Effective mass along ∇x from the ground state's density, in a hexagonal lattice with plane group p6

In the infinite continuum, H = −∇² + (∇²√ρ)/√ρ has ground state √ρ, where

ρ = 1 + 0.1 C₁ + 0.35 C₂ + 0.35 C₃
C₁ = cos(2x − y) + cos(x − 2y) + cos(x + y)
C₂ = cos(3x − 2y) + cos(2x + y) + cos(x − 3y)
C₃ = cos 3x + cos 3y + cos(3x − 3y)

The coordinates are the phases of the reciprocal basis vectors, in which ∇² = ∂x² + ∂x∂y + ∂y². For small k along ∇x the lowest band is φ|k|². Bound φ = m/m*, which is also a mean-field condensate's superfluid fraction at this density.

Bounds and percentage ranges are rounded outwards (lower limits down, upper ones up). Percentages come from the printed numbers.

For periodic u, the state √ρ exp(iκ(x + u)) has energy κ²J, where J = ⟨ρ|∇(x + u)|²⟩ is a mean over the cell. The best u is exact to order κ², so φ = min J. Subdivision and a term-by-term estimate prove 0.05 ≤ ρ ≤ 3.4, so φ ≥ 0.05. By Cauchy–Schwarz, any conserved current also gives a lower bound. A uniform one gives φ ≥ 1/⟨1/ρ⟩ ≥ 0.53. At fixed x, ρ averages to 1 + 0.35 cos 3x, so the best u(x) gives the harmonic mean of that, φ ≤ 0.94.

Any u has a residual r = ∇·ρ∇(x + u), and correcting it would lower J by exactly ⟨r (−∇·ρ∇)⁻¹ r⟩. Replacing ρ there by its extremes puts the minimum between J − R/0.05 and J − R/3.4, where R = ⟨r (−∇²)⁻¹ r⟩. These 43 waves are needed, with −∇²f = tf:

wave | t | mean square
f₁ = sin(2x − y) | 3 | 1/2
f₂ = sin(x + y) | 3 | 1/2
f₃ = sin(3x − 2y) | 7 | 1/2
f₄ = sin(2x + y) | 7 | 1/2
f₅ = sin(x − 3y) | 7 | 1/2
f₆ = sin 3x | 9 | 1/2
f₇ = sin(3x − 3y) | 9 | 1/2
f₈ = sin 3y | 9 | 1/2
f₉ = sin x | 1 | 1/2
f₁₀ = sin(x − y) | 1 | 1/2
f₁₁ = sin y | 1 | 1/2
f₁₂ = sin 2x | 4 | 1/2
f₁₃ = sin(2x − 2y) | 4 | 1/2
f₁₄ = sin 2y | 4 | 1/2
f₁₅ = sin(3x − y) | 7 | 1/2
f₁₆ = sin(2x − 3y) | 7 | 1/2
f₁₇ = sin(4x − 2y) | 12 | 1/2
f₁₈ = sin(2x + 2y) | 12 | 1/2
f₁₉ = sin(4x − y) | 13 | 1/2
f₂₀ = sin(4x − 3y) | 13 | 1/2
f₂₁ = sin(3x + y) | 13 | 1/2
f₂₂ = sin(x + 3y) | 13 | 1/2
f₂₃ = sin(x − 4y) | 13 | 1/2
f₂₄ = sin 4x | 16 | 1/2
f₂₅ = sin(4x − 4y) | 16 | 1/2
f₂₆ = sin(5x − 2y) | 19 | 1/2
f₂₇ = sin(5x − 3y) | 19 | 1/2
f₂₈ = sin(3x + 2y) | 19 | 1/2
f₂₉ = sin(3x − 5y) | 19 | 1/2
f₃₀ = sin(2x + 3y) | 19 | 1/2
f₃₁ = sin(5x − y) | 21 | 1/2
f₃₂ = sin(4x + y) | 21 | 1/2
f₃₃ = sin(4x − 5y) | 21 | 1/2
f₃₄ = sin(x + 4y) | 21 | 1/2
f₃₅ = sin(6x − 3y) | 27 | 1/2
f₃₆ = sin(3x + 3y) | 27 | 1/2
f₃₇ = sin(6x − 2y) | 28 | 1/2
f₃₈ = sin(6x − 4y) | 28 | 1/2
f₃₉ = sin(4x + 2y) | 28 | 1/2
f₄₀ = sin(2x + 4y) | 28 | 1/2
f₄₁ = sin(6x − 5y) | 31 | 1/2
f₄₂ = sin(5x + y) | 31 | 1/2
f₄₃ = sin 6x | 36 | 1/2

∇x·∇C₁ = −1.5 f₁ − 1.5 f₂, ∇x·∇C₂ = −2 f₃ − 2.5 f₄ + 0.5 f₅ and ∇x·∇C₃ = −3 f₆ − 1.5 f₇ − 1.5 f₈. So u = 0 has r = −0.15 f₁ − 0.15 f₂ − 0.7 f₃ − 0.875 f₄ + 0.175 f₅ − 1.05 f₆ − 0.525 f₇ − 0.525 f₈ and R = 0.15²×(1/2)/3 + 0.15²×(1/2)/3 + 0.7²×(1/2)/7 + 0.875²×(1/2)/7 + 0.175²×(1/2)/7 + 1.05²×(1/2)/9 + 0.525²×(1/2)/9 + 0.525²×(1/2)/9 ≈ 0.1913, giving −2.83 ≤ φ ≤ 0.95, which gains nothing from below. Next vary u in f₃, f₄ and f₆.

−∇·(C₁∇f₃) = (5/4) f₁₀ + 2 f₁₂ + (11/4) f₁₆ + (17/4) f₁₉ + 5 f₂₅ + (23/4) f₂₇
−∇·(C₂∇f₃) = (7/4) f₄ + (7/4) f₅ + (21/4) f₃₁ + (21/4) f₃₃ + 7 f₃₈
−∇·(C₃∇f₃) = −(1/4) f₁₁ − (1/2) f₁₄ + (11/4) f₂₁ + (17/4) f₂₉ + (13/2) f₃₇ + (29/4) f₄₁
−∇·(C₁∇f₄) = (5/4) f₉ + 2 f₁₄ + (11/4) f₁₅ + (17/4) f₂₂ + 5 f₂₄ + (23/4) f₂₈
−∇·(C₂∇f₄) = (7/4) f₃ − (7/4) f₅ + (21/4) f₃₁ + (21/4) f₃₄ + 7 f₃₉
−∇·(C₃∇f₄) = (1/4) f₁₀ + (1/2) f₁₃ − (11/4) f₂₃ + (17/4) f₂₆ + (13/2) f₄₀ + (29/4) f₄₂
−∇·(C₁∇f₆) = (9/4) f₁ + (9/4) f₂ + (9/2) f₁₇ + (9/2) f₁₈ + (27/4) f₃₁ + (27/4) f₃₂
−∇·(C₂∇f₆) = (3/4) f₁₀ + (3/2) f₁₄ + (15/4) f₂₀ + (21/4) f₃₀ + (15/2) f₃₇ + (33/4) f₄₂
−∇·(C₃∇f₆) = (9/4) f₇ + (9/4) f₈ + (27/4) f₃₅ + (27/4) f₃₆ + 9 f₄₃

With coefficients c₃, c₄ and c₆, J = 1 + 0.7 c₃ + 0.875 c₄ + 1.05 c₆ + 3.5 c₃² + 0.6125 c₃c₄ + 3.5 c₄² + 4.5 c₆². Near its minimum, u = −0.09 f₃ − 0.12 f₄ − 0.12 f₆ has J ≈ 0.86 and
r = −0.123 f₁ − 0.123 f₂ + 0.0035 f₃ + 0.020125 f₄ + 0.156625 f₅ + 0.03 f₆ − 0.4305 f₇ − 0.4305 f₈ + 0.015 f₉ + 0.05325 f₁₀ − 0.007875 f₁₁ + 0.018 f₁₂ + 0.021 f₁₃ + 0.07125 f₁₄ + 0.033 f₁₅ + 0.02475 f₁₆ + 0.054 f₁₇ + 0.054 f₁₈ + 0.03825 f₁₉ + 0.1575 f₂₀ + 0.086625 f₂₁ + 0.051 f₂₂ − 0.1155 f₂₃ + 0.06 f₂₄ + 0.045 f₂₅ + 0.1785 f₂₆ + 0.05175 f₂₇ + 0.069 f₂₈ + 0.133875 f₂₉ + 0.2205 f₃₀ + 0.466875 f₃₁ + 0.081 f₃₂ + 0.165375 f₃₃ + 0.2205 f₃₄ + 0.2835 f₃₅ + 0.2835 f₃₆ + 0.51975 f₃₇ + 0.2205 f₃₈ + 0.294 f₃₉ + 0.273 f₄₀ + 0.228375 f₄₁ + 0.651 f₄₂ + 0.378 f₄₃.
Then R ≈ 0.0634 (its largest parts being 16% from f₇, 16% from f₈ and 11% from f₄₂), so −0.5 ≤ φ ≤ 0.9. The best u has the symmetry of ∇x·∇ρ, and all such waves up to a cutoff give:

symmetrized waves in u | J ≤ | φ ≥ | φ ≤ | width/(1 − φ) | time
18 with t ≤ 9 | 0.83 | −0.04 | 0.82 | 365% | 1 ms
42 with t ≤ 21 | 0.81 | 0.29 | 0.80 | 216% | 2 ms
93 with t ≤ 49 | 0.78 | 0.62 | 0.78 | 68% | 2 ms
210 with t ≤ 112 | 0.767 | 0.736 | 0.766 | 13% | 3 ms
372 with t ≤ 201 | 0.7644 | 0.7584 | 0.7644 | 2.5% | 6 ms

So 1.308 ≤ m*/m ≤ 1.319. The table's percentages take 1 − φ as 0.2356. Second order in ρ − 1 gives 1 − 0.1913, which is provably too high, by 18% to 21% of 1 − φ.

Changing the modulation gives:

ρ | second order | certified φ
1 + 0.05 C₁ + 0.175 C₂ + 0.175 C₃ | 0.952 | [0.951, 0.952]
1 + 0.35 C₂ + 0.35 C₃ | 0.816 | [0.774, 0.779]
1 + 0.1 C₁ + 0.35 C₃ | 0.901 | [0.902, 0.903]
1 + 0.1 C₁ + 0.35 C₂ | 0.901 | [0.897, 0.898]